Building the Kantorovich potential of five electrons on 13 sites of a Lieb lattice

A finite lattice model has five electrons, at most one per site. The sites are A (2,0), B (1,1), C (3,1), D (4,1), E (0,2), F (2,2), G (4,2), H (0,3), J (1,3), K (2,3), L (3,3), M (4,3), P (2,4):

      A
    B   C D
  E   F   G
  H J K L M
      P

The gate-screened pair energy 100(1/r − 1/√(r² + 16)) is rounded to w = 76, 47, 28, 23, 15, 13, 12, 9, 7, 7, 6 at squared distances r² = 1, 2, 4, 5, 8, 9, 10, 13, 16, 17, 20. The mean occupations are ρ = A 0.45, B 0.6, C 0.25, D 0.2, E 0.15, F 0.7, G 0.15, H 0.25, J 0.25, K 0.65, L 0.65, M 0.25, P 0.45. A plan is a mixture of configurations (lists of occupied sites) with these means, and V is the least mean repulsion of any plan. No quantum state with these occupations has less.

The pair energies are
   B  C  D  E  F  G  H  J  K  L  M  P
A 47 47 23 15 28 15  9 12 13 12  9  7
B    28 13 47 47 12 23 28 23 15  9 12
C       76 12 47 47  9 15 23 28 23 12
D           7 23 76  6  9 15 23 28  9
E             28  7 76 47 23 12  7 15
F                28 23 47 76 47 23 28
G                    7 12 23 47 76 15
H                      76 28 13  7 23
J                         76 28 13 47
K                            76 28 76
L                               76 47
M                                  23

Given any potential u on the sites, call a configuration's repulsion minus its sum of u its net energy. If c is the lowest of the 1287 net energies, averaging gives V ≥ c + Σ u_i ρ_i. Start from the Hartree potential Σ_{j≠i} w_ij ρ_j, rounded: u = A 96, B 118, C 145, D 105, E 122, F 181, G 138, H 108, J 181, K 205, L 168, M 132, P 142. The lowest is CEJKM, with c = 267 − 145 − 122 − 181 − 205 − 132 = −518, so V ≥ −518 + 748.55 = 230.55.

If every lowest configuration has at most k electrons in a set S, but ρ(S) > k, raising u on S by δ gains δ(ρ(S) − k), until a fuller configuration ties. Each step scans many sets for an S with a large gain. It lists the configurations that are lowest, then one that ties with them soonest and its present net energy.
1. S = ABDEFHKLP has ρ = 4.1 but gets 2 from CEJKM. BCHKM has 3 there, at 201 − 118 − 145 − 108 − 205 − 132 = −507, so δ = 11. Now u = (107, 129, 145, 116, 133, 192, 138, 119, 181, 216, 179, 132, 153), c = −540, V ≥ 253.65.
2. S = ABCFKLP has ρ = 3.75 but gets at most 3 from BCHKM, CEJKM. BCJLP has 4 there, at 260 − 129 − 145 − 181 − 179 − 153 = −527, so δ = 13. Now u = (120, 142, 158, 116, 133, 205, 138, 119, 181, 229, 192, 132, 166), c = −579, V ≥ 263.4.
3. S = BF has ρ = 1.3 but gets 1 from BCHKM, BCJLP. BDFLP has 2 there, at 264 − 142 − 116 − 205 − 192 − 166 = −557, so δ = 22. Now u = (120, 164, 158, 116, 133, 227, 138, 119, 181, 229, 192, 132, 166), c = −601, V ≥ 270.
4. S = ABFGKLM has ρ = 3.45 but gets at most 3 from BCHKM, BCJLP, BDFLP. AEFGK has 4 there, at 256 − 120 − 133 − 227 − 138 − 229 = −591, so δ = 10. Now u = (130, 174, 158, 116, 133, 237, 148, 119, 181, 239, 202, 142, 166), c = −631, V ≥ 274.5.
5. S = ADGHJKLMP has ρ = 3.3 but gets 3 from AEFGK, AEFKM, BCHKM, BDFLP, BFGJL. AFGHK has 4 there, at 250 − 130 − 237 − 148 − 119 − 239 = −623, so δ = 8. Now u = (138, 174, 158, 124, 133, 237, 156, 127, 189, 247, 210, 150, 174), c = −655, V ≥ 276.9.
6. S = ABKL has ρ = 2.35 but gets at most 2 from AEFGK, AEFKM, AFGHK, AFGJP, AFHKM, BCHKM, BDFLP, BFGJL. BCHKL has 3 there, at 266 − 174 − 158 − 127 − 247 − 210 = −650, so δ = 5. Now u = (143, 179, 158, 124, 133, 237, 156, 127, 189, 252, 215, 150, 174), c = −665, V ≥ 278.65.
7. S = JKP has ρ = 1.35 but gets 1 from AEFGK, AEFKM, AFGHK, AFHKM, BCHKL, BCHKM, BDFLP, BFGJL. BCJKM has 2 there, at 266 − 179 − 158 − 189 − 252 − 150 = −662, so δ = 3. Now u = (143, 179, 158, 124, 133, 237, 156, 127, 192, 255, 215, 150, 177), c = −668, V ≥ 279.7.
8. S = AJKLP has ρ = 2.45 but gets at most 2 from AEFGK, AEFKM, AFGHK, AFHKM, BCHKL, BCHKM, BCJKM, BDFLP, BFGJL. ABGKP has 3 there, at 243 − 143 − 179 − 156 − 255 − 177 = −667, so δ = 1. Now u = (144, 179, 158, 124, 133, 237, 156, 127, 193, 256, 216, 150, 178), c = −670, V ≥ 280.15.
9. S = CFKP has ρ = 2.05 but gets at most 2 from ABGKP, AEFGK, AEFKM, AFGHK, AFGJL, AFHKM, BCHKL, BCJKM, BDFLP, BFGJL. BFGKP has 3 there, at 340 − 179 − 237 − 156 − 256 − 178 = −666, so δ = 4. Now u = (144, 179, 162, 124, 133, 241, 156, 127, 193, 260, 216, 150, 182), c = −678, V ≥ 280.35.
10. S = ABFJKL has ρ = 3.3 but gets 3 from ABGKP, AEFGK, AEFKM, AFGHK, AFHKM, BCHKL, BCJKM, BDFLP, BFGKP. AFGJL has 4 there, at 276 − 144 − 241 − 156 − 193 − 216 = −674, so δ = 4. Now u = (148, 183, 162, 124, 133, 245, 156, 127, 197, 264, 220, 150, 182), c = −690, V ≥ 281.55.
11. S = EJKLP has ρ = 2.15 but gets at most 2 from ABGKP, AEFGK, AEFKM, AFGHK, AFGJL, AFHKM, BCHKL, BCJKM, BDFLP, BFGJL, BFGKP. AEFLP has 3 there, at 239 − 148 − 133 − 245 − 220 − 182 = −689, so δ = 1. Now u = (148, 183, 162, 124, 134, 245, 156, 127, 198, 265, 221, 150, 183), c = −692, V ≥ 281.7.
12. S = ABFKL has ρ = 3.05 but gets at most 3 from ABGKP, AEFGK, AEFKM, AEFLP, AFGJL, AFJLP, BCHKL, BCJKM, BDFLP, BFGJL, BFGKP. ABFLP has 4 there, at 290 − 148 − 183 − 245 − 221 − 183 = −690, so δ = 2. Now u = (150, 185, 162, 124, 134, 247, 156, 127, 198, 267, 223, 150, 183), c = −698, V ≥ 281.8.
13. S = DJK has ρ = 1.1 but gets at most 1 from ABFLP, ABGKL, ABGKP, AEFGK, AEFKM, AEFLP, AFGJL, AFJLP, BCHKL, BDFLP, BFGJL, BFGKP. BDFJL has 2 there, at 280 − 185 − 124 − 247 − 198 − 223 = −697, so δ = 1. Now u = (150, 185, 162, 125, 134, 247, 156, 127, 199, 268, 223, 150, 183), c = −699, V ≥ 281.9.
14. S = DHJKMP has ρ = 2.05 but gets at most 2 from ABGKL, ABGKP, AEFGK, AEFKM, AFGJL, AFJLP, BCHKL, BDFJL, BDFLP, BFGJL, BFGKP. AFHKM has 3 there, at 244 − 150 − 247 − 127 − 268 − 150 = −698, so δ = 1. Now u = (150, 185, 162, 126, 134, 247, 156, 128, 200, 269, 223, 151, 184), c = −701, V ≥ 281.95.
15. S = GLM has ρ = 1.05 but gets 1 from ABGKP, AEFKM, AFHKM, AFJLP, BCHKL, BCJKM, BDFJL, BDFLP, BFGKP. ABGKL has 2 there, at 283 − 150 − 185 − 156 − 269 − 223 = −700, so δ = 1. Now u = (150, 185, 162, 126, 134, 247, 157, 128, 200, 269, 224, 152, 184), c = −702, V ≥ 282.

No set is short now, yet the lowest configurations still can't be mixed into ρ. Maximizing over all potentials at once, a linear program, gives u = (153, 184, 163, 129, 131, 251, 152, 125, 199, 278, 225, 146, 184), c = −709 and V ≥ 282.2. Its lowest configurations do yield a plan, which attains that bound:
probability | configuration | repulsion | sum of u
0.2 | BDFLP | 13 + 47 + 15 + 12 + 23 + 23 + 9 + 47 + 28 + 47 = 264 | 973
0.15 | AEFKM | 15 + 28 + 13 + 9 + 28 + 23 + 7 + 76 + 23 + 28 = 250 | 959
0.15 | AFJLP | 28 + 12 + 12 + 7 + 47 + 47 + 28 + 28 + 47 + 47 = 303 | 1012
0.15 | BCHKL | 28 + 23 + 23 + 15 + 9 + 23 + 28 + 28 + 13 + 76 = 266 | 975
0.1 | AFHKM | 28 + 9 + 13 + 9 + 23 + 76 + 23 + 28 + 7 + 28 = 244 | 953
0.1 | BCJKL | 28 + 28 + 23 + 15 + 15 + 23 + 28 + 76 + 28 + 76 = 340 | 1049
0.1 | BFGKP | 47 + 12 + 23 + 12 + 28 + 76 + 28 + 23 + 15 + 76 = 340 | 1049
0.05 | ABGKL | 47 + 15 + 13 + 12 + 12 + 23 + 15 + 23 + 47 + 76 = 283 | 992
Hence V = 0.2·264 + 0.15·250 + 0.15·303 + 0.15·266 + 0.1·244 + 0.1·340 + 0.1·340 + 0.05·283 = 282.2, which is 91.9 below the mean field, Σ_{i<j} w_ij ρ_i ρ_j = 374.1. Relative to that 91.9, the gap was 56% initially, 8.4% after step 4, 2.2% after step 8, 0.44% after step 12 and 0.22% after step 15.